Bottom of the lowest band, from local energies, in a tetragonal lattice with space group P4/mmm

A particle in the infinite continuum has H = −∇² + V, where

V = 0.1 C₁ − 0.4 C₂
C₁ = cos x + cos y
C₂ = cos x cos y cos z

The coordinates are the phases bᵢ·r of the cell's reciprocal basis, so ∇² = ∂x² + ∂y² + 0.75∂z², with energies in units of ħ²b₁²/2m. Reciprocal vectors G = (h, j, l) have integer entries, and |G|² = h² + j² + 0.75l². Bound the least energy E₀, which is measured from V's mean.

Bounds are rounded outwards (lower ones down, upper ones up). Percentages come from the printed numbers.

Term by term, V ≥ v = −(0.1×2 + 0.4×1) = −0.6. To improve on E₀ ≥ −0.6, write H = (∇ + ∇S)†·(∇ + ∇S) + ε, with S real and periodic. Here ε = V + ∇²S − |∇S|² is the local energy of exp(−S). The first term is nonnegative and annihilates exp(−S), so min ε ≤ E₀ ≤ max ε (Barta).

Build S from C₁ and C₂. Each symmetrized wave C below has −∇²C = tC, so its coefficient in ∇Cᵢ·∇Cⱼ is that in CᵢCⱼ times (tᵢ + tⱼ − t)/2.

wave | t | size at most
C₁ | 1 | 2
C₂ | 2.75 | 1
C₃ = cos x cos z + cos y cos z | 1.75 | 2
C₄ = cos x cos y | 2 | 1
C₅ = cos 2z | 3 | 1
C₆ = cos 2x + cos 2y | 4 | 2
C₇ = cos 2x cos y cos z + cos x cos 2y cos z | 5.75 | 2
C₈ = cos 2x cos 2z + cos 2y cos 2z | 7 | 2
C₉ = cos 2x cos 2y | 8 | 1
C₁₀ = cos 2x cos 2y cos 2z | 11 | 1

C₁² = 1 + 2 C₄ + (1/2) C₆, so |∇C₁|² = 1 − (1/2) C₆
C₁C₂ = (1/2) C₃ + (1/2) C₇, so ∇C₁·∇C₂ = (1/2) C₃ − (1/2) C₇
C₂² = 1/8 + (1/8) C₅ + (1/8) C₆ + (1/8) C₈ + (1/8) C₉ + (1/8) C₁₀, so |∇C₂|² = 11/32 + (5/32) C₅ + (3/32) C₆ − (3/32) C₈ − (5/32) C₉ − (11/32) C₁₀

For S = s₁C₁ + s₂C₂, ε has mean −s₁² − 0.34375 s₂², and its terms include C₁ times 0.1 − s₁ and C₂ times −0.4 − 2.75 s₂.

The coefficients 0.1 and −8/55 would make ∇²S cancel V. Tuned for a term-by-term estimate, S = 0.1 C₁ − 0.14 C₂ gives
ε = −0.0167375 − 0.015 C₂ + 0.014 C₃ − 0.0030625 C₅ + 0.0031625 C₆ − 0.014 C₇ + 0.0018375 C₈ + 0.0030625 C₉ + 0.0067375 C₁₀.
The waves add up to at most 0.09387 in size, so E₀ ≥ −0.1107.

At (0, π/2, π), ε ≈ −0.0576, and subdivision proves −0.0586 ≤ ε ≤ 0.016 everywhere.

Since min ε is concave in S, it can be maximized numerically, and then proved by subdivision. The listed waves join S in order of their terms' sizes in the last ε above. The shortfall is measured from the upper end of −0.0174044 ≤ E₀ ≤ −0.0174043, which Ritz's method and a Schur complement give in 792 fully symmetric functions (the ground state is positive, so it has that symmetry).

waves in S | rounded coefficients of C₁, C₂ | E₀ ≥ | relative shortfall | time
C₁ and C₂ | 0.100, −0.14 | −0.0586 | 237% | 60 ms
+ C₃, C₇ | 0.10, −0.14 | −0.0316 | 82% | 0.1 s
+ C₆, C₈, C₁₀ | 0.10, −0.14 | −0.0239 | 37% | 1.8 s
+ C₄, C₅, C₉ | 0.10, −0.14 | −0.0199 | 14% | 0.5 s
+ 10 more from the previous row's ε | 0.10, −0.14 | −0.01794 | 3.1% | 0.8 s
+ 20 more from the previous row's ε | 0.10, −0.14 | −0.017436 | 0.18% | 1.4 s

The dual of the first row minimizes the energy over densities subject only to the uncertainty relation ⟨−∇²⟩ ≥ (1/4) ⟨C₁⟩²/⟨1 − (1/2) C₆⟩ and those for other mixtures of C₁ and C₂. These means are uncertified:

mean of | relaxed density | ground state
C₁ | −0.46 | −0.20
C₂ | 0.17 | 0.04
−∇² | 0.055 | 0.018

Second-order perturbation theory gives −0.1²×1/1 − 0.4²×(1/8)/2.75 ≈ −0.0172727, which is provably too high, by about 0.76% of |E₀|.